A rational local energy for a quartic potential in three dimensions

(a) A particle in three dimensions has H = −∇² + V with V = r⁴ + r²/2 + r/4 (ħ²/2m = 1). E₀ is its lowest energy. Bound E₀ by Barta's inequality, with a polynomial factor in the positive function, and by a trial state.
(b) As in (a), with V = r⁴ + r²/2 + r.
(c) As in (a), with V = r⁴ + r²/2 + 9r.

Bounds are rounded outwards (lower ones down, upper ones up). Gaps and percentages come from the rounded numbers as printed.

(a) The ground state has no node, so work among radial states. Here ∇²ψ = ψ″ + 2ψ′/r, with weight r².

If ψ > 0 and U = Hψ/ψ, the energy of any gψ is ∫ψ²(g′² + Ug²) with the same weight, so E₀ ≥ inf U.

Take ψ = φ = e^(−r). Then
  ψ′/φ = −1
  ∇²ψ/φ = 1 − 2/r
  U = r⁴ + r²/2 + r/4 − 1 + 2/r
  r(U − 12/5) = r⁵ + r³/2 + r²/4 − 17r/5 + 2 = (r − 4/5)²(r³ + 8r²/5 + 121r/50 + 1549/500) + r/125 + 54/3125 ≥ 0
so E₀ ≥ 12/5 = 2.4.

Take ψ = (1 + r + 5r²)φ with φ = e^(−3r). Then
  ψ′/φ = −15r² + 7r − 2
  ∇²ψ/φ = 45r² − 81r + 27 − 4/r
  U = (5r⁶ + r⁵ + 7r⁴/2 + 7r³/4 − 177r²/4 + 325r/4 − 27 + 4/r)/(1 + r + 5r²)
  r(5r² + r + 1)(U − 111/32) = 5r⁷ + r⁶ + 7r⁵/2 + 7r⁴/4 − 1971r³/32 + 2489r²/32 − 975r/32 + 4 = (r − 1)²[(r − 1/3)²(5r³ + 1283r²/96 + 441r/32 + 36) + 1261r³/96 + 59r²/108] + 31r⁶/32 ≥ 0
so E₀ ≥ 111/32 > 3.46.

Upper bound, from the last function. Averaging over the normalized φ², ⟨rⁿ⁺¹⟩/⟨rⁿ⟩ = (n + 3)/6, so ⟨r⟩ = 1/2, ⟨r²⟩ = 1/3, ⟨r³⟩ = 5/18, ⟨r⁴⟩ = 5/18, ⟨r⁵⟩ = 35/108, ⟨r⁶⟩ = 35/81, ⟨r⁷⟩ = 35/54 and ⟨r⁸⟩ = 175/162. Then
  norm = ⟨25r⁴ + 10r³ + 11r² + 2r + 1⟩ = 125/18 + 25/9 + 11/3 + 1 + 1 = 277/18
  kinetic = ⟨225r⁴ − 210r³ + 109r² − 28r + 4⟩ = 125/2 − 175/3 + 109/3 − 14 + 4 = 61/2
  potential = ⟨25r⁸ + 10r⁷ + 47r⁶/2 + 53r⁵/4 + 9r⁴ + 15r³/4 + r² + r/4⟩ = 4375/162 + 175/27 + 1645/162 + 1855/432 + 5/2 + 25/24 + 1/3 + 1/8 = 67309/1296
and E₀ ≤ (61/2 + 67309/1296)/(277/18) < 5.36.

So 3.46 ≤ E₀ ≤ 5.36, a gap of 43% of the zero-point energy. Numerically (uncertified) E₀ ≈ 4.450. On the same scale the lower bounds 2.40 and 3.46 miss it by 46% and 22%, and the upper by 20%.

(b) Take ψ = φ = e^(−r). Then
  ψ′/φ = −1
  ∇²ψ/φ = 1 − 2/r
  U = r⁴ + r²/2 + r − 1 + 2/r
  r(U − 3) = r⁵ + r³/2 + r² − 4r + 2 = (r − 3/4)²(r³ + 3r²/2 + 35r/16 + 9319/2816) + (361/2816)(r − 79/76)² ≥ 0
so E₀ ≥ 3.

Take ψ = (1 + r + 6r²)φ with φ = e^(−13r/4). Then
  ψ′/φ = −39r²/2 + 35r/4 − 9/4
  ∇²ψ/φ = 507r²/8 − 1703r/16 + 537/16 − 9/(2r)
  U = (6r⁶ + r⁵ + 4r⁴ + 13r³/2 − 495r²/8 + 1719r/16 − 537/16 + 9/(2r))/(1 + r + 6r²)
  r(6r² + r + 1)(U − 197/48) = 6r⁷ + r⁶ + 4r⁵ + 13r⁴/2 − 173r³/2 + 310r²/3 − 113r/3 + 9/2 = (r − 1)²[r(r − 1/3)²(6r² + 17r + 104/3) + (1129/18)(r − 878/3387)² + 52157/182898] + 7r³/6 ≥ 0
so E₀ ≥ 197/48 > 4.104.

Upper bound. The mean energy of any trial state is at least E₀. The state ψ = e^(−a²r²/2) has ⟨rⁿ⁺²⟩/⟨rⁿ⟩ = (n + 3)/(2a²) and ⟨r⟩ = 2/(√π·a), and kinetic energy 3a²/2. So ⟨H⟩ = 3a²/2 + 15/(4a⁴) + 3/(4a²) + 2/(√π·a), which has a minimum near a = 1.38, and a = 7/5 gives E₀ ≤ 147/50 + 9375/9604 + 75/196 + 10/(7√π) < 5.105.

So 4.104 ≤ E₀ ≤ 5.105, a gap of 20% of the zero-point energy. Numerically (uncertified) E₀ ≈ 5.0784. On the same scale the lower bounds 3.000 and 4.104 miss it by 41% and 19%, and the upper by 0.52%.

(c) Take ψ = φ = e^(−2r). Then
  ψ′/φ = −2
  ∇²ψ/φ = 4 − 4/r
  U = r⁴ + r²/2 + 9r − 4 + 4/r
  r(U − 8) = r⁵ + r³/2 + 9r² − 12r + 4 = 9(r − 2/3)² + r⁵ + r³/2 ≥ 0
so E₀ ≥ 8.

Take ψ = (1 + 3r)φ with φ = e^(−3r). Then
  ψ′/φ = −9r
  ∇²ψ/φ = 27r − 27
  U = (3r⁵ + r⁴ + 3r³/2 + 55r²/2 − 18r + 27)/(1 + 3r)
  (3r + 1)(U − 28/3) = 3r⁵ + r⁴ + 3r³/2 + 55r²/2 − 46r + 53/3 = (r − 2/3)²(3r³ + 5r² + 41r/6 + 9301/378) + (1849/189)(r − 107/129)² ≥ 0
so E₀ ≥ 28/3 > 9.333.

Take ψ = (1 + 5r/2 + 8r²)φ with φ = e^(−4r). Then
  ψ′/φ = −32r² + 6r − 3/2
  ∇²ψ/φ = 128r² − 152r + 24 − 3/r
  U = (8r⁶ + 5r⁵/2 + 5r⁴ + 293r³/4 − 105r² + 161r − 24 + 3/r)/(1 + 5r/2 + 8r²)
  r(16r² + 5r + 2)(U − 51/5) = 16r⁷ + 5r⁶ + 10r⁵ + 293r⁴/2 − 1866r³/5 + 271r² − 342r/5 + 6 = (r − 4/5)²[(23763/128)(r − 20/89)² + 16r⁵ + 153r⁴/5 + 3055r³/64 + 931r²/64] + 1577r⁵/1600 + 49531r⁴/16000 ≥ 0
so E₀ ≥ 51/5 = 10.2.

Upper bound. The state ψ = e^(−a²r²/2) has ⟨rⁿ⁺²⟩/⟨rⁿ⟩ = (n + 3)/(2a²) and ⟨r⟩ = 2/(√π·a), and kinetic energy 3a²/2. So ⟨H⟩ = 3a²/2 + 15/(4a⁴) + 3/(4a²) + 18/(√π·a), which has a minimum near a = 1.68, and a = 5/3 gives E₀ ≤ 25/6 + 243/500 + 27/100 + 54/(5√π) < 11.016.

So 10.200 ≤ E₀ ≤ 11.016, a gap of 7.4% of the zero-point energy. Numerically (uncertified) E₀ ≈ 11.0102. On the same scale the lower bounds 8.000, 9.333 and 10.200 miss it by 27%, 15% and 7.4%, and the upper by 0.053%.